LiHe⁴⁺ at a bond length of 0.4: a lower bound from the local energy, built term by term

An electron moves around two fixed nuclei on the z axis: A, of charge 3, at z = −0.2, and B, of charge 2, at z = 0.2. Its distances are a from A and b from B. E is the ground-state energy. In atomic units, without the constant Coulomb energy between A and B,
  H = −∇²/2 + V, with V = −3/a − 2/b.
A large variational calculation gives E ≈ −9.21907 (computed), and the continuum starts at 0. The task is to prove a lower bound without a basis set.

The configurations are |a − b| ≤ 0.4 ≤ a + b. Let c = (a² + b² − 0.16)/(2ab), the cosine of the angle between the directions to A and B. The lowest state is unique and has no nodes, so it is a function of a and b. With Δ = ∇²,
  |∇a|² = 1, |∇b|² = 1, ∇a·∇b = c, Δa = 2/a, Δb = 2/b.

The local energy of φ = exp(−S) is
  W = Hφ/φ = V + ΔS/2 − |∇S|²/2.
For any state ψ of this form, integration by parts gives ⟨ψ|H − W|ψ⟩ = ∫|∇ψ − ψ∇φ/φ|²/2 ≥ 0, so E ≥ inf W (Barta's inequality). Here S must be finite inside the region. It may have cusps, but no kink across a surface, which would add a delta function to W. W is concave in the coefficients of S, so optimizing them is a convex problem with one constraint for each configuration, and only a few constraints are active. Adding a multiple of f to S changes W at the rate Δf/2 − ∇S·∇f. It can raise the best bound by at most its coefficient times the sum of these rates, weighted by the active constraints' Lagrange multipliers. Limits are for ε → 0⁺. Where W diverges, the constraint is that its leading coefficient is not negative, and the rates are those of that coefficient. The rates use the printed coefficients. Multipliers and optimized values are only computed. The multipliers add up to 1, apart from those where W diverges, and negligible ones are left out. “Proved” means that W ≥ the bound, with its denominators cleared, was verified rigorously for all configurations by Bernstein subdivision. Proved bounds are rounded down, and the gaps and their percentages come from the bounds and E as printed.

Start with S = αa + βb, for which
  W = (α − 3)/a + (β − 2)/b − α²/2 − β²/2 − αβc.
With β = 2 and α = 3, E ≥ −12.5 is proved, which leaves a gap of 3.3 to the computed E.
At the optimum, the active constraints are:
  (1) a = 0.5, b = 0.9 (on the axis, on the side of A): W = −α²/2 − αβ − β²/2 + 2α + 10β/9 − 74/9, multiplier 1
  (2) a = 0.4 + ε, b = ε (at B): εW → β − 2, multiplier 3.9
  (3) a = ε, b = 0.4 + ε (at A): εW → α − 3, multiplier 3
Constraint (1) lies on a = b − 0.4, where
  W = (β − 2)/b − (α + β)²/2 + 5(α − 3)/(5b − 2).

Each new term comes from a scan of simple ones, with constants sized from the variational wave function. Every candidate in turn is added, with all the coefficients roughly optimized, and one is picked by how much of the gap it closes, with a penalty for a long Δf. The other candidates shown are sampled afterwards, favouring those that gain, but leaving out any that beat it or nearly tie. Pairs of the candidates shown are tried too, though some may be skipped. A pair is kept only if it looks clearly better than those tried that include the term picked and have no tiny coefficient. The search also tries dropping a term that it added earlier, or changing any constant in it. These tries are reported only when they are adopted.

Round 1. About 50 candidates are tried for a term γf, including these:
  f = b/(0.5 + a), Δf = 2/(b(0.5 + a)) − 2b/(a(0.5 + a)²) − 2c/(0.5 + a)² + 2b/(0.5 + a)³.
  f = a/(a + b), Δf = 2/(a(a + b)) − 2(2 + c)/(a + b)² − 2a/(b(a + b)²) + 4a(1 + c)/(a + b)³.
  f = ln(0.5 + a² + b²), Δf = 8(83 + 50a² + 50b²)/(25(1 + 2a² + 2b²)²).
  f = 1/(a² + b²), Δf = −12/(a² + b²)² + 8a²/(a² + b²)³ + 8b²/(a² + b²)³ + 16abc/(a² + b²)³.
  f = (a − b)⁴, Δf = 8(a − b)³/a − 8(a − b)³/b + 24(1 − c)(a − b)².
  f = ln(1.4 − a + b), Δf = −2/(a(1.4 − a + b)) + 2/(b(1.4 − a + b)) + 2(c − 1)/(1.4 − a + b)².
With all the coefficients optimized again:
  f | rates at (1), (2), (3) | weighted sum | best γ | bound
  b/(0.5 + a) | −1.3, 1.1, −1.6 | −1.8 | −0.83 | −11.5
  a/(a + b) | −0.68, −2.5, 2.5 | −2.9 | no gain (meaning under about 1% of what is left to gain)
  ln(0.5 + a² + b²) | −6.7, 0, 0 | −6.7 | no gain
  1/(a² + b²) | 14, 0, 0 | 14 | no gain
  (a − b)⁴ | −0.23, −0.26, −0.26 | −2.0 | −2.5 | −10.4
  ln(1.4 − a + b) | −0.49, 1, −0.56 | 1.7 | 3.2 | −9.6
Keep ln(1.4 − a + b), so that S = αa + βb + γ ln(1.4 − a + b).
With γ = 3.3, β = −0.85 and α = 4.91, E ≥ −9.58 is proved, which leaves a gap of 0.36.
At the optimum, the active constraints are:
  (1) a = 0.431, b = 0.285 (on the side of B): multiplier 0.75
  (2) a = 0.16, b = 0.56 (on the axis, on the side of A): multiplier 0.25

Round 2. About 45 candidates are tried for a term δf, including these:
  f = (a − b)⁴.
  f = ab/(0.5 + ab), Δf = −2(4 − 75a² − 8ab − 75b² + 50a³b + 50ab³)/(25ab(1 + 2ab)³).
  f = 1/(a + b), Δf = −8/(25ab(a + b)³).
  f = b²/(1 + b²), Δf = −2(b² − 3)/(1 + b²)³.
  f = ln(0.3 + a + b), Δf = 2/(a(0.3 + a + b)) + 2/(b(0.3 + a + b)) − 2(1 + c)/(0.3 + a + b)².
With all the coefficients optimized again:
  f | rates at (1), (2) | weighted sum | best δ | bound
  (a − b)⁴ | 0.13, −1.1 | −0.18 | −0.15 | −9.56
  ab/(0.5 + ab) | −0.074, 1.4 | 0.29 | 0.31 | −9.51
  1/(a + b) | 7.8, 11 | 8.6 | 0.015 | −9.46
  b²/(1 + b²) | 0.96, −1.5 | 0.35 | 0.30 | −9.50
  ln(0.3 + a + b) | −1.4, −2.0 | −1.6 | −0.13 | −9.38
Keep ln(0.3 + a + b), so that S = αa + βb + γ ln(1.4 − a + b) + δ ln(0.3 + a + b).
With δ = −0.13, γ = 3.2, β = −0.663 and α = 4.964, E ≥ −9.38 is proved, which leaves a gap of 0.16.
At the optimum, the active constraints are:
  (1) a = 0.52, b = 0.37 (on the side of B): multiplier 0.6
  (2) a = 0.235, b = 0.635 (on the axis, on the side of A): multiplier 0.28
  (3) a = 0.275, b = 0.125 (between A and B, on the side of B): multiplier 0.12
  (4) a = ε, b = 0.4 + ε (at A): εW → α − 5γ/9 + 10δ/7 − 3, multiplier 0.47
Constraint (3) lies on a = 0.2 + 0.5ℓ, b = 0.2 − 0.5ℓ for some ℓ, where
  W = 10(7α + 10δ − 21)/(7(2 + 5ℓ)) − 50γ/((2 + 5ℓ)(7 − 5ℓ)) + 10(7β + 10δ − 14)/(7(2 − 5ℓ)) + 50γ/((2 − 5ℓ)(7 − 5ℓ)) − 50γ/(7 − 5ℓ)² − (α − β − 10γ/(7 − 5ℓ))²/2.

Round 3. Try other constants in the term ln(1.4 − a + b), written as ln(0.4 + k − a + b):
  k = 0.2: −9.959
  k = 0.5: −9.574
  k = 3: −9.250
  k = 5: −9.266
Keep k = 3, so that S = αa + βb + γ ln(3.4 − a + b) + δ ln(0.3 + a + b).
With δ = −0.139, γ = 16.8, β = −3.364 and α = 7.64, E ≥ −9.251 is proved, which leaves a gap of 0.032.
At the optimum, the active constraints are:
  (1) a = 0.32, b = 0.57 (on the side of A): multiplier 0.61
  (2) a = 0.56, b = 0.32 (on the side of B): multiplier 0.27
  (3) a = 0.075, b = 0.325 (between A and B, on the side of A): multiplier 0.06
  (4) a = 0.32, b = 0.08 (between A and B, on the side of B): multiplier 0.06

Round 4. About 45 candidates are tried for a term ηf, including these:
  f = b/(0.1 + a), Δf = 2/(b(0.1 + a)) − 2b/(a(0.1 + a)²) − 2c/(0.1 + a)² + 2b/(0.1 + a)³.
  f = b/(0.5 + a).
  f = (a − b)⁵, Δf = 10(a − b)⁴/a − 10(a − b)⁴/b + 40(1 − c)(a − b)³.
  f = 1/(a + b).
  f = (a − b)⁴.
  f = a², Δf = 6. It makes ε²W → −2η² at a = 1/ε + 0.4, b = 1/ε, so η = 0.
With all the coefficients optimized again:
  f | rates at (1), (2), (3), (4) | weighted sum | best η | bound
  b/(0.1 + a) | 1.9, 0.31, −1.3, 36 | 3.3 | no gain
  b/(0.5 + a) | −1.4, −0.14, 1.9, 17 | 0.24 | no gain
  (a − b)⁵ | −0.066, 0.055, −0.49, 0.39 | −0.031 | −0.13 | −9.246
  1/(a + b) | 7.6, 7.6, −100, −98 | −5.2 | −0.0015 | −9.245
  (a − b)⁴ | 0.14, 0.12, 1.1, 0.82 | 0.23 | 0.087 | −9.231
Keep (a − b)⁴, so that S = αa + βb + γ ln(3.4 − a + b) + δ ln(0.3 + a + b) + η(a − b)⁴.
With η = 0.09, δ = −0.14, γ = 17.03, β = −3.434 and α = 7.705, E ≥ −9.2318 is proved, which leaves a gap of 0.013.
At the optimum, the active constraints are:
  (1) a = 0.55, b = 0.34 (on the side of B): multiplier 0.58
  (2) a = 0.24, b = 0.64 (on the axis, on the side of A): multiplier 0.25
  (3) a = 0.115, b = 0.285 (between A and B, on the side of A): multiplier 0.13
  (4) a = 0.3, b = 0.1 (between A and B, on the side of B): multiplier 0.02
  (5) a = 0.36, b = 0.53 (on the side of A): multiplier 0.02

Round 5. About 40 candidates are tried for a term ζf, including these:
  f = (a − b)⁵.
  f = ln(2 + b), Δf = 2/(b(2 + b)) − 1/(2 + b)².
  f = a²/(0.1 + a), Δf = 6/(0.1 + a) − 6a/(0.1 + a)² + 2a²/(0.1 + a)³.
  f = ln(a + b), Δf = 2/(a(a + b)) + 2/(b(a + b)) − 2(1 + c)/(a + b)².
  f = ln(2 + a² + b²), Δf = 4(154 + 25a² + 25b²)/(25(2 + a² + b²)²).
  f = (a − b)³, Δf = −6a²/b + 30a + 6b²/a − 30b − 12ac + 12bc.
  f = a/(a + b).
With all the coefficients optimized again:
  f | rates at (1), (2), (3), (4), (5) | weighted sum | best ζ | bound
  (a − b)⁵ | 0.045, 0.33, −0.19, 0.26, −0.032 | 0.088 | 0.057 | −9.2258
  ln(2 + b) | −0.26, −1.0, 2.1, 4.9, −0.55 | −0.041 | no gain
  a²/(0.1 + a) | −1.6, 0.38, 6.6, 2.8, −0.70 | 0.067 | no gain
  ln(a + b) | −4.45, −5.24, 30.5, 33.3, −4.36 | 0.65 | 0.012 | −9.2254
  ln(2 + a² + b²) | −0.27, −0.70, 3.1, 2.7, −0.17 | 0.12 | 0.055 | −9.2275
  (a − b)³ | 0.22, 1.3, −1.9, 1.5, −0.32 | 0.23 | 0.0077 | −9.2302
  a/(a + b) | 0.064, −0.30, 9.0, −18, −0.42 | 0.76 | no gain
Keep ln(a + b), so that S = αa + βb + γ ln(3.4 − a + b) + δ ln(0.3 + a + b) + η(a − b)⁴ + ζ ln(a + b).
With ζ = 0.012, η = 0.09, δ = −0.1666, γ = 17.016, β = −3.421 and α = 7.7096, E ≥ −9.2257 is proved, which leaves a gap of 0.0066.
At the optimum, the active constraints are:
  (1) a = 0.34, b = 0.74 (on the axis, on the side of A): multiplier 0.42
  (2) a = 0.359, b = 0.147 (on the side of B): multiplier 0.19
  (3) a = 0.167, b = 0.336 (on the side of A): multiplier 0.19
  (4) a = 0.45, b = 0.62 (on the side of A): multiplier 0.16
  (5) a = 0.6, b = 0.4 (on the side of B): multiplier 0.04

Round 6. About 40 candidates are tried for a term κf, including these:
  f = (a − b)⁶, Δf = 12(a − b)⁵/a − 12(a − b)⁵/b + 60(1 − c)(a − b)⁴.
  f = (a − b)⁵.
  f = ab/(a + b), Δf = −2(4ab − 25a⁴ − 25a³b − 25ab³ − 25b⁴)/(25ab(a + b)³).
  f = ln(0.5 + a − b), Δf = 2/(a(0.5 + a − b)) − 2/(b(0.5 + a − b)) + 2(c − 1)/(0.5 + a − b)².
  f = 1/(a² + b²).
With all the coefficients optimized again:
  f | rates at (1), (2), (3), (4), (5) | weighted sum | best κ | bound
  (a − b)⁶ | −0.098, 0.054, 0.028, 0.0057, 0.010 | −0.024 | −0.10 | −9.2236
  (a − b)⁵ | 0.20, 0.16, −0.11, −0.022, 0.032 | 0.091 | 0.057 | −9.2201
  ab/(a + b) | −0.93, 1.5, 0.53, −0.97, −0.83 | −0.19 | no gain
  ln(0.5 + a − b) | 16, −8.5, −7.2, −1.4, −1.9 | 3.4 | 0.0019 | −9.2221
  1/(a² + b²) | 22.3, −15.0, −61.9, 24.8, 29.2 | −0.11 | no gain
Keep (a − b)⁵, so that S = αa + βb + γ ln(3.4 − a + b) + δ ln(0.3 + a + b) + η(a − b)⁴ + ζ ln(a + b) + κ(a − b)⁵.
With κ = 0.0571, ζ = 0.012, η = 0.113, δ = −0.1669, γ = 16.94, β = −3.40135 and α = 7.68857, E ≥ −9.22014 is proved, which leaves a gap of 0.0011.

In all, S = 7.68857a − 3.40135b + 16.94 ln(3.4 − a + b) − 0.1669 ln(0.3 + a + b) + 0.113(a − b)⁴ + 0.012 ln(a + b) + 0.0571(a − b)⁵
gives E ≥ −9.22014. The gap is 0.033% of the first one, and 0.012% of the binding energy. Optimized, all the terms give −9.22011, and leaving out one that was added earlier would give:
  without ln(3.4 − a + b): −10.19
  without ln(0.3 + a + b): −9.262
  without (a − b)⁴: −9.240
  without ln(a + b): −9.2258